²¹Ne in Elliott's model with spin–orbit coupling and pairing: Casimir bounds

²¹Ne is modelled as two protons and three neutrons in the sd shell, a finite basis of six oscillator orbitals, outside ¹⁶O. In MeV,
H = −0.05 Q·Q − 0.5 Σl·s − 0.4 P,
where Q = Σ √(16π/5) r²Y₂ is Elliott's quadrupole operator within the shell (oscillator length 1), Σl·s is the spin–orbit coupling, and P is isovector pairing, which has the eigenvalue 6 on one fully coherent L = S = 0 pair. Bound the ground-state energy E.

Bounds are rounded outwards (lower ones down, upper ones up). Gaps come from the printed numbers.

E is at least the sum of the terms' separate minima, which group theory bounds. Q·Q = 4C − 3L(L + 1) ≤ 4C, with the SU(3) Casimir C = λ² + μ² + λμ + 3λ + 3μ. The orbital symmetry is a Young diagram of 5 boxes, with at most four columns (for the four spin–isospin states). Its greatest C comes from giving its rows to orbitals (n_z, n_x, n_y) in an extreme order, with λ = Σ(n_z − n_x) and μ = Σ(n_x − n_y). For [4 1],
4·(2,0,0) + (1,1,0) = (9, 1, 0), so (λ, μ) = (8, 1) and C = 100.
The six diagrams are:
diagram | quanta | (λ, μ) | C | −0.2 C
[4 1] | (9, 1, 0) | (8, 1) | 100 | −20
[3 2] | 3·(2,0,0) + 2·(1,1,0) = (8, 2, 0) | (6, 2) | 76 | −15.2
[3 1 1] | 3·(2,0,0) + (1,1,0) + (1,0,1) = (8, 1, 1) | (7, 0) | 70 | −14
[2 2 1] | 2·(2,0,0) + 2·(1,1,0) + (1,0,1) = (7, 2, 1) | (5, 1) | 49 | −9.8
[2 1 1 1] | 2·(2,0,0) + (1,1,0) + (1,0,1) + (0,2,0) = (6, 3, 1) | (3, 2) | 34 | −6.8
[1 1 1 1 1] | (2,0,0) + (1,1,0) + (1,0,1) + (0,2,0) + (0,1,1) = (4, 4, 2) | (0, 2) | 10 | −2

Next, l·s is 1 in d5/2, 0 in s1/2 and −3/2 in d3/2. Filling in that order with protons and with neutrons, Σl·s ≤ [2·1] + [3·1] = 5. The SO(5) quasi-spin Casimir gives P = (5 − v)(25 − v)/8 + [t(t + 1) − T(T + 1)]/2, when v nucleons of isospin t are unpaired. For T ≥ 1/2, its greatest values are 12 at (v, t, T) = (1, 1/2, 1/2), 21/2 at (1, 1/2, 3/2), 8 at (1, 1/2, 5/2), 7 at (3, 3/2, 1/2) and 11/2 at (3, 1/2, 1/2). Together, E ≥ −20 − 0.5·5 − 0.4·12 = −27.3 MeV.

The density-matrix conditions DQG (⟨O†O⟩ ≥ 0 for O quadratic in the nucleon operators) and T1, T2 (⟨O†O + OO†⟩ ≥ 0 for cubic O), averaged over isospin with ⟨T²⟩ ≥ 3/4, treat the terms together. The caps Q·Q ≤ 400, Σl·s ≤ 5 and P ≤ 12 can be added to them. Gaps to the best upper bound are shares of the quadrupole energy's cap, 20 MeV, and the relaxations' means are uncertified.
method | bound | gap | ⟨Q·Q⟩ | ⟨Σl·s⟩ | ⟨P⟩ | time
separate minima | ≥ −27.30 | 27% | – | – | – | –
DQG | ≥ −27.50 | 28% | 422.32 | 1.02 | 14.68 | 80 ms
DQG, caps | ≥ −26.15 | 21% | 400.00 | 2.68 | 12.00 | 0.1 s
DQG, T1, T2 | ≥ −25.22 | 16% | 407.97 | 1.12 | 10.65 | 0.8 s
DQG, T1, T2, caps | ≥ −25.18 | 16% | 400.00 | 1.29 | 11.33 | 0.8 s
Hartree–Fock | ≤ −19.08 | – | 343.07 | 1.46 | 2.99 | 0.1 s
diagonalization | ≤ −21.95 | – | 386.36 | 1.33 | 4.93 | 60 ms

The DQG optimum exceeds Q·Q's cap by 22.32 and P's cap by 2.68. Adding one cap alone raises its bound to −26.86 for Q·Q and −26.88 for P, and the other changes nothing to these digits. With T1 and T2, the optimum exceeds Q·Q's cap by 7.97. In the best trial state, the terms fall short of their caps by 0.05·(400 − 386.36) ≈ 0.68 MeV (Q·Q), 0.5·(5 − 1.33) ≈ 1.84 MeV (Σl·s) and 0.4·(12 − 4.93) ≈ 2.83 MeV (P). In all, −25.18 ≤ E ≤ −21.95 MeV, with the lower bound from the row for DQG, T1, T2 and caps, whose own certificate isn't printed. Since no other term can pass its cap, the ground state has ⟨Q·Q⟩ ≥ (21.95 − 0.5·5 − 0.4·12)/0.05 ≥ 293.